Proving the ground-state spin of a linear bridge between two t₂g⁵ ions as the crystal field varies

The cluster has eight orbitals and 14 electrons, with model parameters in eV:
- ions A and B: orbitals xz, yz and xy at ε = −7; U = 3, J = 0.5
- ligand L: orbitals x and y at ε = −8; U = 4, J = 0.8
Each atom has Σ εᵢnᵢ + U Σ nᵢ↑nᵢ↓, plus Kanamori's (U − 5J/2)nᵢnⱼ − 2J Sᵢ·Sⱼ + J(c†ᵢ↑c†ᵢ↓cⱼ↓cⱼ↑ + h.c.) for each pair of its orbitals. The hopping −t Σσ (c†ᵢσ cⱼσ + h.c.) has t = 0.7 for A(xz)–L(x), A(yz)–L(y), B(xz)–L(x) and B(yz)–L(y).

Let H(λ) be this Hamiltonian with λ eV added to the levels of A(xz) and B(xz). E(S) is the finite model's lowest energy with 14 electrons and total spin S. Which spin is lowest at each point of 0 ≤ λ ≤ 1?

Lower bounds are rounded down, intervals where the spin is proved are rounded inwards, and those that contain a crossing outwards. Percentages come from the printed intervals.

Values on a grid prove nothing in between, but each E is a minimum of functions linear in λ, and so is concave. It therefore lies above the chord through any two lower bounds, between their points, and below the straight line ⟨H(λ)⟩ of any one trial state, whose slope is that state's occupation of the raised orbitals. The lower bounds below come from verified Cholesky factorizations (the numbers of multiplets are 36 for S = 0 and 28 for S = 1; 0.1 s in all), and the lines from the lowest state at each point, rounded upwards.

λ | E(0) ≥ | line above E(0) | E(1) ≥ | line above E(1)
0 | −46.3500 | −46.3499 + 3.0571λ | −46.3759 | −46.3758 + 3.0644λ
0.032 | −46.2772 | −46.3451 + 2.1261λ | −46.2778 | −46.3758 + 3.0632λ
0.05 | −46.2390 | −46.3447 + 2.1151λ | −46.2227 | −46.3757 + 3.0626λ
0.2 | −45.9232 | −46.343 + 2.0996λ | −45.8815 | −46.2964 + 2.0749λ
0.5 | −45.2958 | −46.3378 + 2.0842λ | −45.2606 | −46.2929 + 2.0649λ
1 | −44.2587 | −46.3239 + 2.0654λ | −44.2316 | −46.2834 + 2.0519λ

The lines above E(0) from λ = 0.5 and 1 meet at λ ≈ 0.73936, at a height of −44.7968. The rival chord, under E(1), is at −44.7680 there and clears both ends too, so S = 0 on that whole interval. The points were chosen one at a time, each near the middle of a long stretch that was still open. Using every interval's chords and the lines from its two ends, they decide this much:

point added | proved | share of the range left open
0 and 1 | S = 1 on (0, 0.02); S = 0 on (0.66, 1) | 64%
0.5 | S = 1 on (0, 0.02); S = 0 on (0.27, 1) | 25%
0.2 | S = 1 on (0, 0.02); S = 0 on (0.09, 1) | 7.0%
0.05 | S = 1 on (0, 0.0305); S = 0 on (0.0329, 1) | 0.24%
0.032 | S = 1 on (0, 0.0326); S = 0 on (0.0328, 1) | 0.020%

The triplet and the singlet cross somewhere in 0.0326 ≤ λ ≤ 0.0328. At λ = 0.032 their lines' slopes are 3.0632 and 2.1261, so raising λ favours the singlet.